Certified bond orders and charges of azete in the Hubbard model

The molecule is C₃H₃N, with the SMILES C1=CN=C1. Its four heavy atoms, numbered in that order, have one π orbital each, and the four bonds are 1–2–3–4 and 1–4. The Hamiltonian is H = −t Σ hᵢⱼ + Σ εᵢnᵢ + U Σ nᵢ↑nᵢ↓, where hᵢⱼ = Σσ (c†ᵢσ cⱼσ + h.c.) hops along a bond. Here t = 1 and U = 3, so energies are in units of t. The site energy εᵢ is −0.5 on nitrogen 3, and 0 elsewhere.

Consider the lowest state of this finite lattice model with four π electrons and total spin S = Sᶻ = 0, or the equal mixture if there are several. We bound its expectation values of eight local operators X, such as h₂₃, n₃, n₂↑n₂↓ and S₁·S₂. A bond's order is ⟨hᵢⱼ⟩/2.

Bounds are rounded outwards (lower ones down, upper ones up). Ratios and percentages come from the printed numbers.

The Hückel levels are −2.146, −0.246, 0 and 1.893, so four free electrons close a shell below a gap of 0.246. Atom by atom, the frontier orbitals are (0.71, 0.09, −0.69, 0.09) at −0.246 and (0, 0.71, 0, −0.71) at 0. A numerical eigenvector of spin 0 over 36 determinants shows that the lowest singlet has ⟨H⟩ ≤ −2.9336, against −2.6639 for the best determinant found, a correlation energy of 0.2697. So that singlet's ⟨X⟩ lies between the least and greatest values over all moments that obey its ceiling on ⟨H⟩, make ⟨A†B⟩ a positive semidefinite matrix, and have ⟨A†Z⟩ = 0 for Z = Σnᵢ − 4 and the total Sᶻ and S⁺. They are also invariant under spin rotations and the symmetry (2↔4). A and B run over 1, cᵢσ, nᵢ, nᵢ↑nᵢ↓, cᵢ↑cᵢ↓ and the spins Sᵢ and the families below, together with adjoints, spin-rotated images and i ↔ j.

level | added | moments | ⟨H⟩ ≥ | room under the ceiling | room/correlation energy | seconds for all X
1 | nᵢ↓cᵢ↑ on the 4 atoms | 44 | −3.2846 | 0.3510 | 130% | 1.2
2 | Sᶻᵢcⱼ↑ + S⁻ᵢcⱼ↓ on the 4 bonds; Sᶻᵢcₖ↑ + S⁻ᵢcₖ↓ on the 2 pairs i, k two bonds apart | 83 | −2.9403 | 0.0067 | 2.5% | 1.6
3 | c†ⱼ↓cᵢ↑cᵢ↓ on the 4 bonds; nᵢcⱼ↑ on the 4 bonds; c†ᵢσ cⱼσ′ and cᵢσ cⱼσ′ on the 4 bonds; the spin-½ parts of c†cc, one factor per atom, on the 4 connected triples | 175 | −2.9338 | 0.0002 | 0.074% | 7.4
4 | stationarity conditions, ⟨[H, A†B]⟩ = 0, true of any eigenstate, for A and B of the form cᵢ↑ or nᵢ↓cᵢ↑ | 175 | −2.9338 | 0.0002 | 0.074% | 8.0

Each end of each interval on ⟨X⟩ has its own verified certificate.

X | free electrons | level 1 | level 2 | level 3 | level 4 | symmetry-averaged trial state
h₁₂ | 1.108 | [0.43, 1.28] | [0.807, 0.939] | [0.8608, 0.8826] | [0.8709, 0.8725] | 0.8717
h₂₃ | 0.876 | [0.44, 1.29] | [0.818, 0.948] | [0.8692, 0.8909] | [0.8792, 0.8808] | 0.8801
n₂ | 0.476 | [0.79, 1.17] | [0.963, 1.004] | [0.9815, 0.9884] | [0.9848, 0.9850] | 0.9849
n₃ | 1.634 | [0.76, 1.39] | [1.009, 1.075] | [1.0322, 1.0431] | [1.0375, 1.0378] | 1.0377
n₂↑n₂↓ | 0.057 | [0.007, 0.201] | [0.071, 0.096] | [0.0810, 0.0853] | [0.0829, 0.0835] | 0.0832
n₃↑n₃↓ | 0.667 | [0.00, 0.41] | [0.090, 0.140] | [0.1068, 0.1150] | [0.1105, 0.1112] | 0.1109
S₁·S₂ | −0.115 | [−0.71, 0.07] | [−0.405, −0.378] | [−0.3921, −0.3877] | [−0.3901, −0.3897] | −0.3899
S₂·S₃ | −0.072 | [−0.70, 0.07] | [−0.403, −0.376] | [−0.3902, −0.3857] | [−0.3882, −0.3877] | −0.3880

Level 1 proves that the interaction lowers ⟨n₃↑n₃↓⟩. Level 2 proves that the interaction raises ⟨n₂↑n₂↓⟩, that the interaction lowers ⟨S₁·S₂⟩ and that atom 3 has a negative π charge. Level 3 proves that atom 2 has a positive π charge.

A worse trial state raises the ceiling. At level 3 the interval for h₁₂ then grows like this:

ceiling raised by | room | interval | width/√room
0 | 0.0002 | [0.8608, 0.8826] | 1.5
0.0002 | 0.0004 | [0.8560, 0.8873] | 1.6
0.0006 | 0.0008 | [0.8494, 0.8938] | 1.6
0.003 | 0.0032 | [0.8266, 0.9157] | 1.6

From the first row to the third, the width goes as the room to the power 0.51, near the ½ expected if the least energy at fixed ⟨X⟩ is quadratic in ⟨X⟩.